Ising model on the three-layer fcc(111) film, with J₁, J₁′, J₁″, J₂, J₃ and J₃′

The infinite three-layer fcc(111) film consists of the integer points (x, y, z) with x − y ≡ z mod 3 and z = 0, 2 (type A) or 1 (type B), with metric R² = x² + xy + y² + 2z². Each site has a spin σ = ±1, and H = Σ J σᵢσⱼ, counting each pair once, with couplings labelled by symmetry class.

class | R² | example | pairs per site
1 | 3 | (0,0,0) to (1,1,0), A–A | 2
1′ | 3 | (0,0,0) to (1,0,1), A–B | 2
1″ | 3 | (1,0,1) to (0,2,1), B–B | 1
2 | 6 | (0,0,0) to (0,2,1), A–B | 2
3 | 9 | (0,0,0) to (2,1,1), A–B | 4
3′ | 9 | (0,0,0) to (3,0,0), A–A, Δz = 0 | 2

Bound the ground-state energy per site, E₀, for (J₁, J₁′, J₁″, J₂, J₃, J₃′) = (6, 7, −5, −2, −1, 1), (−5, 4, 4, 1, −1, 3), (3, 3, 1, 2, 1, 1) and (12, 2, 5, −1, −3, −8).

With spatial averages C = ⟨σᵢσⱼ⟩, the energy per site is E = 2J₁C₁ + 2J₁′C₁′ + J₁″C₁″ + 2J₂C₂ + 4J₃C₃ + 2J₃′C₃′. An inequality that holds in every state of a small cluster can be averaged over all the cluster's symmetry images. That makes it a linear constraint on these moments in any configuration, periodic or not. Below, a, b, c, … are the values on a cluster's sites, in order, and brackets give the classes of their pairs. Each step adds a constraint that the last optimum violates, and minimizes E again. The steps were picked from a wider search, with the final certificate known.

For (6, 7, −5, −2, −1, 1), E = 12C₁ + 14C₁′ − 5C₁″ − 4C₂ − 4C₃ + 2C₃′. Term by term, E ≥ −41 at the moments (C₁, C₁′, C₁″, C₂, C₃, C₃′) = (−1, −1, 1, 1, 1, −1).
On the equilateral triangle a (0,0,0), b (1,1,0), c (1,0,1) [ab in class 1; ac, bc in 1′], ⟨(a+b+c)²⟩ = 3 + 2C₁ + 4C₁′ ≥ 1, as the sum is odd, so L₁ = 1 + C₁ + 2C₁′ ≥ 0. It was −2 at the last optimum; now linear programming gives E ≥ −27 at (−1, 0, 1, 1, 1, −1).
On the right triangle a (0,0,0), b (1,0,1), c (0,2,1) [ab in 1′; bc in 1″; ac in 2], (a+b−c)² ≥ 1 gives L₂ = 1 + C₁′ − C₁″ − C₂ ≥ 0. It was −1; now E ≥ −23 at (−1, 0, 1, 0, 1, −1).
On (2,−1,0), (0,0,0), (1,1,0) [all pairs in class 1], (a+b+c)² ≥ 1 gives L₃ = 1 + 3C₁ ≥ 0. It was −2; now E ≥ −55/3 at (−1/3, −1/3, 1, −1/3, 1, −1).
On (0,0,0), (−1,2,0), (2,1,1) [ab in 1; ac, bc in 3], (a+b−c)² ≥ 1 gives L₄ = 1 + C₁ − 2C₃ ≥ 0. It was −4/3; now E ≥ −47/3 at (−1/3, −1/3, 1, −1/3, 1/3, −1).
On (0,0,0), (3,0,0), (0,3,0) [all pairs in class 3′], (a+b+c)² ≥ 1 gives L₅ = 1 + 3C₃′ ≥ 0. It was −2; now E ≥ −43/3 at (−1/3, −1/3, 1, −1/3, 1/3, −1/3).
On (0,0,0), (1,0,1), (2,1,1) [ab in 1′; bc in 1″; ac in 3], (a+b−c)² ≥ 1 gives L₆ = 1 + C₁′ − C₁″ − C₃ ≥ 0. It was −2/3; now E ≥ −41/3 at (−1/3, −1/3, 1/3, 1/3, 1/3, −1/3).
On a (2,−1,0), b (0,0,0), c (1,0,1), d (2,1,1), e (0,2,1) [ab in 1; ac, bc in 1′; cd, ce, de in 1″; ad, be in 2; ae, bd in 3], ⟨(a+b+c−d−e)²⟩ = 5 + 2C₁ + 4C₁′ − 2C₁″ − 4C₂ − 4C₃ ≥ 1, so L₇ = 2 + C₁ + 2C₁′ − C₁″ − 2C₂ − 2C₃ ≥ 0. It was −2/3; now E ≥ −13 at (−1/3, −1/3, 5/9, 1/9, 1/9, −1/3).
On a (2,−1,0), b (0,0,0), c (3,0,0), d (1,1,0), e (1,0,1) [ab, ac, ad, bd, cd in 1; ae, be, de in 1′; ce in 2; bc in 3′], ⟨(a+b+c+d+e)²⟩ = 5 + 10C₁ + 6C₁′ + 2C₂ + 2C₃′ ≥ 1, so L₈ = 2 + 5C₁ + 3C₁′ + C₂ + C₃′ ≥ 0. It was −8/9; now E ≥ −373/33 at (−1/11, −5/11, 13/33, 5/33, 5/33, −1/3).
On a (2,−1,0), b (0,0,0), c (3,0,0), d (1,0,1), e (0,2,1) [ab, ac in 1; ad, bd in 1′; de in 1″; be, cd in 2; ae, ce in 3; bc in 3′], ⟨(a+b+c+d−e)²⟩ = 5 + 4C₁ + 4C₁′ − 2C₁″ − 4C₃ + 2C₃′ ≥ 1, so L₉ = 2 + 2C₁ + 2C₁′ − C₁″ − 2C₃ + C₃′ ≥ 0. It was −4/33; now E ≥ −79/7 at (−1/7, −3/7, 3/7, 1/7, 1/7, −1/7).
The certificate is E + 79/7 = (6/7)L₁ + (19/7)L₂ + (4/7)L₆ + (11/7)L₇ + (13/7)L₈ + (1/7)L₉, in which no term is negative. From above, a search of periodic cells suggests σ = +1 only where 4x − y ≡ 0, 2, 3, 5, 6, 11, 13, 15, 20 mod 21 (21-site cell). Per cell 24 of 42, 30 of 42, 6 of 21, 18 of 42, 36 of 84 and 24 of 42 pairs are antiparallel, which matches the optimum, so E₀ = −79/7.
Relative to the ordering energy (a uniformly random configuration’s energy minus this one’s), 79/7, the gap went 263%, 139%, 104%, 62%, 39%, 27%, 21%, 15%, 0.15%, 0, and dropping one constraint reopens it to 6.3% (L₁), 27% (L₂), 3.4% (L₆), 15% (L₇), 9.3% (L₈) or 0.15% (L₉). For general couplings the multipliers are (11J₁′ + 5J₁″ + J₂ + 2J₃ + 6J₃′ − 8J₁)/7 on L₁, (J₁′ + 18J₃ + 12J₃′ − 2J₁ − 4J₁″ − 5J₂)/7 on L₂, (4J₁ − 2J₁′ − 6J₁″ + 10J₂ − 8J₃ − 24J₃′)/7 on L₆, (4J₁ − 2J₁′ + J₁″ − 4J₂ − 8J₃ − 10J₃′)/7 on L₇, (6J₁ − 3J₁′ − 2J₁″ + J₂ + 2J₃ − 8J₃′)/7 on L₈ and (3J₁′ + 2J₁″ + 22J₃′ − 6J₁ − J₂ − 2J₃)/7 on L₉. Varying J₃ alone, the proof holds for −37/18 ≤ J₃ ≤ −1/2. Above −1/2 the structure is beaten by σ = −1 only where x + y ≡ 0 mod 2 (6-site cell), with moments (−1/3, −1/3, −1/3, 1, −1/3, −1/3).

For (−5, 4, 4, 1, −1, 3), E = −10C₁ + 8C₁′ + 4C₁″ + 2C₂ − 4C₃ + 6C₃′. With L₁ to L₉, E ≥ −30 at (1, −1, −1, −1, 1, −1/3).
On (0,0,0), (3,0,0), (1,1,0) [ac, bc in 1; ab in 3′], (a+b−c)² ≥ 1 gives L₁₀ = 1 − 2C₁ + C₃′ ≥ 0. It was −4/3; now E ≥ −22 at (1, −1, −1, −1, 1, 1).
On (0,0,0), (0,−1,1), (1,0,1) [ab, ac in 1′; bc in 1″], (a+b+c)² ≥ 1 gives L₁₁ = 1 + 2C₁′ + C₁″ ≥ 0. It was −2; now E ≥ −14 at (1, −1/3, −1/3, −1, 1, 1).
On (0,0,0), (−2,1,0), (0,2,1) [ab in 1; ac in 2; bc in 3], (a−b+c)² ≥ 1 gives L₁₂ = 1 − C₁ + C₂ − C₃ ≥ 0. It was −2; now E ≥ −12 at (1/3, −4/9, −1/9, 0, 2/3, −1/3).
On (0,0,0), (1,1,0), (0,−1,1) [ab in 1; ac in 1′; bc in 3], (a−b+c)² ≥ 1 gives L₁₃ = 1 − C₁ + C₁′ − C₃ ≥ 0. It was −4/9, but (1/3, 0, −1, 0, 2/3, −1/3) still reaches −12.
On (−2,1,0), (1,0,1), (0,2,1) [bc in 1″; ab, ac in 3], (b+c−a)² ≥ 1 gives L₁₄ = 1 + C₁″ − 2C₃ ≥ 0. It was −4/3; now E ≥ −34/3 at (1/3, −1/3, −1/3, −1/3, 1/3, −1/3).
On a (0,0,0), b (−2,1,0), c (−1,2,0), d (1,0,1), e (0,2,1) [ab, ac, bc in 1; ad, ce in 1′; de in 1″; ae, cd in 2; bd, be in 3], ⟨(a−b+c+d+e)²⟩ = 5 − 2C₁ + 4C₁′ + 2C₁″ + 4C₂ − 4C₃ ≥ 1, so L₁₅ = 2 − C₁ + 2C₁′ + C₁″ + 2C₂ − 2C₃ ≥ 0. It was −2/3; now E ≥ −32/3 at (1/3, −1/3, −1/3, 0, 1/3, −1/3).
On a (0,0,0), b (3,0,0), c (1,1,0), d (0,3,0), e (1,0,1) [ac, bc, cd in 1; ae, ce in 1′; be in 2; de in 3; ab, ad, bd in 3′], ⟨(a+b−c+d−e)²⟩ = 5 − 6C₁ − 2C₂ − 2C₃ + 6C₃′ ≥ 1, so L₁₆ = 2 − 3C₁ − C₂ − C₃ + 3C₃′ ≥ 0. It was −1/3; now E ≥ −31/3 at (1/3, −1/2, 0, −1/6, 1/6, −1/3).
The certificate is E + 31/3 = (1/12)L₅ + (11/4)L₁₀ + (5/2)L₁₁ + (3/2)L₁₅ + L₁₆. Take σ = −1 only where 2x − 5y ≡ 0, 2, 3, 7, 10, 11, 12, 15, 19, 20, 22, 23 mod 24 (24-site cell). Per cell 16 of 48, 36 of 48, 12 of 24, 28 of 48, 40 of 96 and 32 of 48 pairs are antiparallel, which matches the optimum, so E₀ = −31/3.
Relative to the ordering energy, 31/3, the gap went 190%, 113%, 35%, 16%, 16%, 9.7%, 3.2%, 0, and dropping one constraint reopens it to 1.6% (L₅), 35% (L₁₀), 34% (L₁₁), 9.7% (L₁₅) or 3.2% (L₁₆). The simpler choice of σ = −1 only where x − y + z ≡ 0, 1 mod 4 (12-site cell) has moments (1/3, −2/3, 1/3, 0, 0, −1/3), so the certificate's nonzero term is L₁₅ = 2/3, and it lies (3/2)·(2/3) = 1 above the lower bound.

For (3, 3, 1, 2, 1, 1), E = 6C₁ + 6C₁′ + C₁″ + 4C₂ + 4C₃ + 2C₃′. With L₁ to L₁₆, E ≥ −75/7 at (5/21, −13/21, 5/21, −1, −1, −1/3).
On (0,0,0), (1,1,0), (0,2,1) [ab in 1; bc in 1′; ac in 2], (a+b+c)² ≥ 1 gives L₁₇ = 1 + C₁ + C₁′ + C₂ ≥ 0. It was −8/21; now E ≥ −10 at (−1/6, 0, −1, −5/6, −1, −1/3).
On the sites of L₄, (a+b+c)² ≥ 1 gives L₁₈ = 1 + C₁ + 2C₃ ≥ 0. It was −7/6; now E ≥ −23/3 at (−1/6, 0, −1, −5/6, −5/12, −1/3).
On (1,0,1), (2,1,1), (0,2,1) [all pairs in class 1″], (a+b+c)² ≥ 1 gives L₁₉ = 1 + 3C₁″ ≥ 0. It was −2, but (0, −1/3, −1/3, −2/3, −1/2, −1/3) still reaches −23/3.
On (0,0,0), (3,0,0), (0,2,1) [ac in 2; bc in 3; ab in 3′], (a+b+c)² ≥ 1 gives L₂₀ = 1 + C₂ + C₃ + C₃′ ≥ 0. It was −1/2; now E ≥ −7 at (0, −1/2, 0, −1/2, −1/2, 0).
On a (0,0,0), b (−2,1,0), c (1,1,0), d (1,0,1), e (0,2,1) [ab, ac in 1; ad, cd, ce in 1′; de in 1″; ae in 2; bd, be in 3; bc in 3′], ⟨(a+b+c+d+e)²⟩ = 5 + 4C₁ + 6C₁′ + 2C₁″ + 2C₂ + 4C₃ + 2C₃′ ≥ 1, so L₂₁ = 2 + 2C₁ + 3C₁′ + C₁″ + C₂ + 2C₃ + C₃′ ≥ 0. It was −1; now E ≥ −6 at (0, −1/2, 1, −1/2, −1/2, 0).
The certificate is E + 6 = (1/8)L₁ + (1/4)L₈ + 2L₁₇ + (5/8)L₁₈ + (3/4)L₂₀ + L₂₁. Take σ = −1 only at (0,0,0), (3,0,0), (1,1,0), (2,0,2), (0,1,2), (3,1,2), with periods (2,2,0), (−2,4,0) (12-site cell). Per cell 12 of 24, 18 of 24, 0 of 12, 18 of 24, 36 of 48 and 12 of 24 pairs are antiparallel, which matches the optimum, so E₀ = −6.
Relative to the ordering energy, 6, the gap went 79%, 67%, 28%, 28%, 17%, 0, and dropping one constraint reopens it to 5.6% (L₈), 17% (L₁₇), 13% (L₁₈), 5.6% (L₂₀) or 17% (L₂₁). Dropping just L₁ costs nothing. For general couplings the multipliers are (11J₁′ + 6J₃ + 2J₃′ − 6J₁ − 12J₁″ − 5J₂)/8 on L₁, (2J₁ − J₁′ − J₂ − 2J₃ + 2J₃′)/4 on L₈, 2J₂ − 2J₃′ on L₁₇, (2J₁ − J₁′ − 4J₁″ − J₂ + 14J₃ − 6J₃′)/8 on L₁₈, (J₁′ + J₂ + 2J₃ + 6J₃′ − 2J₁ − 4J₁″)/4 on L₂₀ and J₁″ on L₂₁. Varying J₂ alone, the proof holds for 1 ≤ J₂ ≤ 11/5.

For (12, 2, 5, −1, −3, −8), E = 24C₁ + 4C₁′ + 5C₁″ − 2C₂ − 12C₃ − 16C₃′. With L₁ to L₂₁, E ≥ −95/3 at (−1/3, −1/3, −1/3, 1/3, 1/3, 1).
On (0,0,0), (0,3,0), (1,0,1) [ac in 1′; bc in 3; ab in 3′], (a−b+c)² ≥ 1 gives L₂₂ = 1 + C₁′ − C₃ − C₃′ ≥ 0. It was −2/3; now E ≥ −91/3 at (−1/3, 1/3, −1/3, 1, 1/3, 1).
On (0,0,0), (3,0,0), (1,0,1) [ac in 1′; bc in 2; ab in 3′], (a−b+c)² ≥ 1 gives L₂₃ = 1 + C₁′ − C₂ − C₃′ ≥ 0. It was −2/3; now E ≥ −29 at (−1/3, 1/3, −1/3, 1/3, 1/3, 1).
On a (0,0,0), b (1,1,0), c (−1,2,0), d (1,0,1), e (0,2,1) [ab, ac, bc in 1; ad, bd, be, ce in 1′; de in 1″; ae, cd in 2], ⟨(a+b+c−d−e)²⟩ = 5 + 6C₁ − 8C₁′ + 2C₁″ − 4C₂ ≥ 1, so L₂₄ = 2 + 3C₁ − 4C₁′ + C₁″ − 2C₂ ≥ 0. It was −4/3; now E ≥ −83/3 at (−1/3, 1/3, −1/3, −1/3, 1/3, 1).
On the sites of L₂₃, (b+c−a)² ≥ 1 gives L₂₅ = 1 − C₁′ + C₂ − C₃′ ≥ 0. It was −2/3; now E ≥ −241/9 at (−1/3, 1/9, −1/3, 1/9, 1/9, 1).
The certificate is E + 241/9 = (19/3)L₃ + (10/9)L₁₉ + 12L₂₂ + (5/3)L₂₄ + (4/3)L₂₅ + (8/3)(1 − C₃′). Take σ = +1 only where 3x + z ≡ 0, 2, 7 mod 9 (9-site cell). Per cell 12 of 18, 8 of 18, 6 of 9, 8 of 18, 16 of 36 and 0 of 18 pairs are antiparallel, which matches the optimum, so E₀ = −241/9.
Relative to the ordering energy, 241/9, the gap went 18%, 13%, 8.3%, 3.3%, 0, and dropping one constraint reopens it to 18% (L₃), 8.3% (L₁₉), 13% (L₂₂), 8.3% (L₂₄) or 3.3% (L₂₅). As C₃ = 1/9 + (1/6)L₃ + (1/18)L₁₉ − L₂₂ − (1/6)L₂₄ − (1/3)L₂₅ + (4/3)(1 − C₃′), any configuration within ε of E₀ has 1/9 − (1/4)ε ≤ C₃ ≤ 1/9 + (1/2)ε.

The searches whose results were kept took 0.05 s, with candidate clusters and inequalities already listed.